Temple's inequality for a quadratic-plus-quartic potential on the line

(a) A particle on the line has H = −d²/dx² + V with V = x⁴/4 + x²/2 (ħ²/2m = 1). E₀ is its lowest energy. Enclose E₀ from the mean and variance of H in simple states, with a proved bound on the next level.
(b) As in (a), with V = x⁴/2 + x²/2.

Bounds are rounded outwards (lower ones down, upper ones up), ρ is rounded down, and energy variances are rounded up. Gaps and percentages come from the rounded numbers as printed.

(a) The ground state has no node, so work among even states. By symmetry all formulas are written for x > 0.

Let E₁ be the next level in this sector. The harmonic potential V₀ = 16x²/9 has levels eₙ = (4/3)(4n + 1). Since
  V − V₀ + 5/3 = x⁴/4 − 23x²/18 + 5/3 = (1/4)(x² − 23/9)² + 11/324 ≥ 0
min–max gives E₁ ≥ 20/3 − 5/3 = 5.

If E₁ ≥ ρ, then (H − E₀)(H − ρ) ≥ 0, so a state of mean energy η < ρ and variance σ² gives Temple's bounds η − σ²/(ρ − η) ≤ E₀ ≤ η. Take ρ = 5.

For ψ = φ = e^(−7x²/12), (H − 7/6)ψ = (x⁴/4 − 31x²/36)φ. Averaging over the normalized φ², ⟨xⁿ⁺²⟩/⟨xⁿ⟩ = 3(n + 1)/7, so ⟨x²⟩ = 3/7, ⟨x⁴⟩ = 27/49, ⟨x⁶⟩ = 405/343 and ⟨x⁸⟩ = 1215/343. Then
  (ψ, (H − 7/6)ψ) = ⟨x⁴/4 − 31x²/36⟩ = 27/196 − 31/84 = −34/147
  ‖(H − 7/6)ψ‖² = ⟨x⁸/16 − 31x⁶/72 + 961x⁴/1296⟩ = 1215/5488 − 1395/2744 + 961/2352 = 143/1176
so η = 7/6 − 34/147 = 275/294 and σ² = 143/1176 − (34/147)² < 0.0682. Thus E₀ ≥ 275/294 − 0.0682/(5 − 275/294) > 0.91859.

For ψ = (1 + 3x²/10)φ with φ = e^(−3x²/4), (H − 1)ψ = (3x⁶/40 − 11x⁴/40 + x²/5 − 1/10)φ. Averaging over the normalized φ², ⟨xⁿ⁺²⟩/⟨xⁿ⟩ = (n + 1)/3, so ⟨x²⟩ = 1/3, ⟨x⁴⟩ = 1/3, ⟨x⁶⟩ = 5/9, ⟨x⁸⟩ = 35/27, ⟨x¹⁰⟩ = 35/9 and ⟨x¹²⟩ = 385/27. Then
  ‖ψ‖² = ⟨9x⁴/100 + 3x²/5 + 1⟩ = 3/100 + 1/5 + 1 = 123/100
  (ψ, (H − 1)ψ) = ⟨9x⁸/400 − 3x⁶/400 − 43x⁴/200 + 17x²/100 − 1/10⟩ = 7/240 − 1/240 − 43/600 + 17/300 − 1/10 = −9/100
  ‖(H − 1)ψ‖² = ⟨9x¹²/1600 − 33x¹⁰/800 + 169x⁸/1600 − x⁶/8 + 19x⁴/200 − x²/25 + 1/100⟩ = 77/960 − 77/480 + 1183/8640 − 5/72 + 19/600 − 1/75 + 1/100 = 337/21600
so η = 1 + (−9/100)/(123/100) = 38/41 and σ² = (337/21600)/(123/100) − (3/41)² < 0.00734. Thus E₀ ≥ 38/41 − 0.00734/(5 − 38/41) > 0.92502.

So 0.92502 ≤ E₀ ≤ 0.92683, a gap of 0.20% of the zero-point energy. Numerically (uncertified) E₀ ≈ 0.926258. On the same scale the lower bounds 0.91859 and 0.92502 miss it by 0.83% and 0.13%, and the upper bounds 0.93538 and 0.92683 by 0.98% and 0.062%. By Eckart's inequality the last state has a squared overlap of at least (ρ − η)/(ρ − E₀) ≥ (167/41)/(5 − 0.92502) ≥ 0.99955 with the true one.

(b) The harmonic potential V₀ = 9x²/4 has levels eₙ = (3/2)(4n + 1). Since
  V − V₀ + 49/32 = x⁴/2 − 7x²/4 + 49/32 = (1/2)(x² − 7/4)² ≥ 0
min–max gives E₁ ≥ 15/2 − 49/32 = 191/32.

Take ρ = 35/6.

For ψ = φ = e^(−5x²/8), (H − 5/4)ψ = (x⁴/2 − 17x²/16)φ. Averaging over the normalized φ², ⟨xⁿ⁺²⟩/⟨xⁿ⟩ = 2(n + 1)/5, so ⟨x²⟩ = 2/5, ⟨x⁴⟩ = 12/25, ⟨x⁶⟩ = 24/25 and ⟨x⁸⟩ = 336/125. Then
  (ψ, (H − 5/4)ψ) = ⟨x⁴/2 − 17x²/16⟩ = 6/25 − 17/40 = −37/200
  ‖(H − 5/4)ψ‖² = ⟨x⁸/4 − 17x⁶/16 + 289x⁴/256⟩ = 84/125 − 51/50 + 867/1600 = 1551/8000
so η = 5/4 − 37/200 = 213/200 and σ² = 1551/8000 − (37/200)² < 0.16. Thus E₀ ≥ 213/200 − 0.16/(35/6 − 213/200) > 1.031.

So 1.031 ≤ E₀ ≤ 1.065, a gap of 3.2% of the zero-point energy. Numerically (uncertified) E₀ ≈ 1.0542. On the same scale the lower bound misses it by 2.2%, and the upper by 1.0%. By Eckart's inequality this state has a squared overlap of at least (ρ − η)/(ρ − E₀) ≥ (2861/600)/(35/6 − 1.031) ≥ 0.9929 with the true one.